A two-dimensional exciton near a dielectric interface

At the distance d = 0.5 begins a medium with 9 times the permittivity, so v = 1/r − 0.8/√(r² + 1). In excitonic units the relative motion in the continuum plane has H = −½∇² + V, with V = −v. Enclose E, the second level with angular momentum m = 2.

Bounds are rounded outwards (lower ones down, upper ones up), and coefficients so as to raise the parabola. Gaps and percentages come from the printed numbers.

On radial functions, with measure r dr, H = −½(d²/dr² + (1/r)d/dr) + 2/r² + V. Near 0, v ≈ 1/r − 0.8, and far out v ≈ 0.2/r + 0.4/r³. Since V ≥ −1/r, the Coulomb level with one node, n = 7/2, gives E ≥ −1²/(2·3.5²) = −2/49. V is concave in r², so it lies below the parabola −0.002308 + 0.00000004554r² that touches at r = 130. Its frequency is ω = √0.00000009108, so E ≤ −0.002308 + 5ω ≤ −0.000799.

Some values, each from the unrounded v:
r | r·v | V | parabola
2 | 0.284 | −0.142 | −0.00231
8 | 0.206 | −0.0258 | −0.00231
20 | 0.201 | −0.0100 | −0.00229
40 | 0.200 | −0.00501 | −0.00224
60 | 0.200 | −0.00334 | −0.00214
80 | 0.200 | −0.00250 | −0.00202
100 | 0.200 | −0.00200 | −0.00185
200 | 0.200 | −0.00100 | −4.86e-4
400 | 0.200 | −5.00e-4 | 0.00498

Temple's E ≥ ⟨H⟩ − variance/(ρ − ⟨H⟩) needs a floor ρ under all but two levels of m = 2. Counting nodes in a staircase below V gives ρ = −0.001019.

Lehmann's and Ritz's bounds from r² (1 + (α − 0.4)r)exp(−αr), with a geometric sequence of α chosen afresh in each row. The moments (uncertified) are Ritz's, and the variance is that of the mixture with the highest Temple bound. Gaps are relative to the binding at the best upper bound.
functions | first α | ratio | ⟨r⟩ | ⟨v⟩ | variance | lower | upper | gap/binding | seconds, given the α
2 | 0.039 | 2 | 117 | 0.00202 | 1.7e-7 | −0.00184 | −0.00142 | 0.26 | 0.009
3 | 0.039 | 1.5 | 86.9 | 0.00288 | 1.2e-7 | −0.00172 | −0.00156 | 0.097 | 0.009
4 | 0.04 | 1.5 | 84.9 | 0.00314 | 1.2e-7 | −0.00172 | −0.00159 | 0.079 | 0.01
6 | 0.04 | 1.5 | 82.3 | 0.00327 | 1.2e-7 | −0.001710 | −0.001637 | 0.044 | 0.02
9 | 0.05 | 1.5 | 83.0 | 0.00329 | 3.2e-9 | −0.0016434 | −0.0016411 | 0.0014 | 0.03
13 | 0.04 | 1.3 | 81.9 | 0.00331 | 1.1e-11 | −0.001642789 | −0.001642772 | 1.0e-5 | 0.03
18 | 0.02 | 1.3 | 81.9 | 0.00331 | 6.5e-13 | −0.00164277423 | −0.00164277323 | 6.1e-7 | 0.04

So −0.00164277423 ≤ E ≤ −0.00164277323. Half of the variance comes from r < 43 with two functions, and from r < 20 with 18. Relative to the binding energy, the earlier lower bound falls short of the best upper one by 2380% (Coulomb).

Varying d:
d | parabola | lower | upper
0.175 | −0.000798 | −0.0016340 | −0.0016338
0.35 | −0.000798 | −0.0016376 | −0.0016375
0.5 | −0.000799 | −0.0016428 | −0.0016427
0.7 | −0.000798 | −0.0016529 | −0.0016528
1.4 | −0.0008 | −0.0017229 | −0.0017228